Seven quantum particles joined as a network of 13 bonds: bounds from springs

Seven distinguishable particles of mass 1 move in the two-dimensional continuum at zero total momentum. They are bonded along 12, 17, 25, 26, 34, 35, 36, 37, 45, 46, 47, 57, 67, and H = Σpᵢ²/2mᵢ + Σ_bonds v(r), with ħ = 1. Bound the ground-state energy E for v = −1/√r and v = r⁴.

Bounds are rounded outwards (lower ones down, upper ones up), and the constants in their formulas in the safe direction. Percentages come from the printed numbers.

If the kinetic energy is at least Σap², with each p conjugate to its bond, then E is at least the sum of the lowest levels e(a) of ap² + v. The naive split divides each particle's 1/2m equally among its bonds. Any springs kr²/2 on the bonds give a split that wastes nothing: if their ground state has ⟨r²⟩ = D on a bond, then a = kD²/2 and p = Σₗ⟨rₗ·r⟩pₗ/⟨r²⟩ (optimized Hall–Post). In the tables D, a and e are rounded down in turn, and sums count each bond of a row. For k = 1 the normal modes' z = ω² solve (z − 4)(z − 5)(z⁴ − 17z³ + 101z² − 243z + 196) = 0, and are 1.69, 3.16, 4, 5, 5.66, 6.49, so Σω = ΣD ≈ 12.24.
bonds | naive a | D | a
12 | 1/4 + 1/6 = 5/12 | 1.11816 | 0.62514
17 | 1/4 + 1/10 = 7/20 | 1.07770 | 0.58071
25, 26 | 1/6 + 1/8 = 7/24 | 1.00750 | 0.50752
34 | 1/8 + 1/8 = 1/4 | 0.89442 | 0.39999
35, 36, 45, 46 | 1/8 + 1/8 = 1/4 | 0.91106 | 0.41501
37, 47 | 1/8 + 1/10 = 9/40 | 0.86856 | 0.37719
57, 67 | 1/8 + 1/10 = 9/40 | 0.87665 | 0.38425

For v = −1/√r, scaling gives e(a) ≥ −0.645655/a^(1/3). The best springs obey k ∝ 1/D^(5/4), solved by iteration (0.06 s) and rounded.
bond | naive e | e at k = 1 | tuned k | D | a | e
12 | −0.865 | −0.7552 | 0.54 | 1.4615 | 0.5767 | −0.7757
17 | −0.917 | −0.7739 | 0.59 | 1.3595 | 0.5452 | −0.7904
25 (×2) | −0.974 | −0.8095 | 0.7 | 1.1812 | 0.4883 | −0.8200
34 | −1.025 | −0.8763 | 0.97 | 0.9147 | 0.4057 | −0.8722
35 (×4) | −1.025 | −0.8656 | 0.92 | 0.9511 | 0.4161 | −0.8649
37 (×2) | −1.062 | −0.8937 | 1 | 0.8896 | 0.3956 | −0.8796
57 (×2) | −1.062 | −0.8882 | 0.96 | 0.9199 | 0.4061 | −0.8719
Summing over bonds gives E ≥ −13.103 (naive), −11.0506 (k = 1) and −11.0409 (tuned k). Parabolas α + 0.232 kr²/2 that touch v lie above it, so envelope theory gives Σα + Σω ≤ −13.462 + 11.179 × √0.232, and E ≤ −8.077. A Gaussian with variances sD has ⟨H⟩ ≤ 2.7947/s − 13.321/s^(1/4), so E ≤ −10.592 at s = 0.791. Write it as exp(−ρ²/4s). Any function of this hyperradius ρ sees at most −0.93157∇² − 24.128/√ρ in 12 dimensions, the operator that reproduces those terms, so E ≤ −10.677.
Thus −11.0409 ≤ E ≤ −10.677. Relative to the best upper bound, the three splits fall short by 23%, 3.5% and 3.4%, and the envelope misses by 24%. Tuning the springs closes 3% of the gap left at k = 1.

For v = r⁴, scaling gives e(a) ≥ 2.34482 a^(2/3). The best springs obey k ∝ D, solved by iteration (0.06 s) and rounded.
bond | naive e | e at k = 1 | tuned k | D | a | e
12 | 1.308 | 1.71432 | 1 | 1.13023 | 0.63870 | 1.73903
17 | 1.164 | 1.63210 | 0.98 | 1.10088 | 0.59384 | 1.65661
25 (×2) | 1.031 | 1.49191 | 0.93 | 1.05022 | 0.51287 | 1.50238
34 | 0.930 | 1.27294 | 0.86 | 0.96560 | 0.40092 | 1.27491
35 (×4) | 0.930 | 1.30461 | 0.87 | 0.97854 | 0.41653 | 1.30779
37 (×2) | 0.867 | 1.22409 | 0.83 | 0.94195 | 0.36821 | 1.20459
57 (×2) | 0.867 | 1.23932 | 0.84 | 0.94393 | 0.37422 | 1.21766
Summing over bonds gives E ≥ 12.652 (naive), 17.74844 (k = 1) and 17.75097 (tuned k). Parabolas α + 2.73 kr²/2 that touch v lie below it, so envelope theory gives Σα + Σω ≥ −4.773 + 11.547 × √2.73, and E ≥ 14.305. A Gaussian with variances sD has ⟨H⟩ ≤ 2.8870/s + 104.12 s², so E ≤ 18.027 at s = 0.24. Functions of its hyperradius see at most −0.96234∇² + 0.61977 ρ⁴ in 12 dimensions, so E ≤ 17.943.
Thus 17.75097 ≤ E ≤ 17.943. Relative to the best upper bound, the three splits fall short by 29%, 1.1% and 1.1%, and the envelope misses by 20%. Tuning the springs closes 1% of the gap left at k = 1.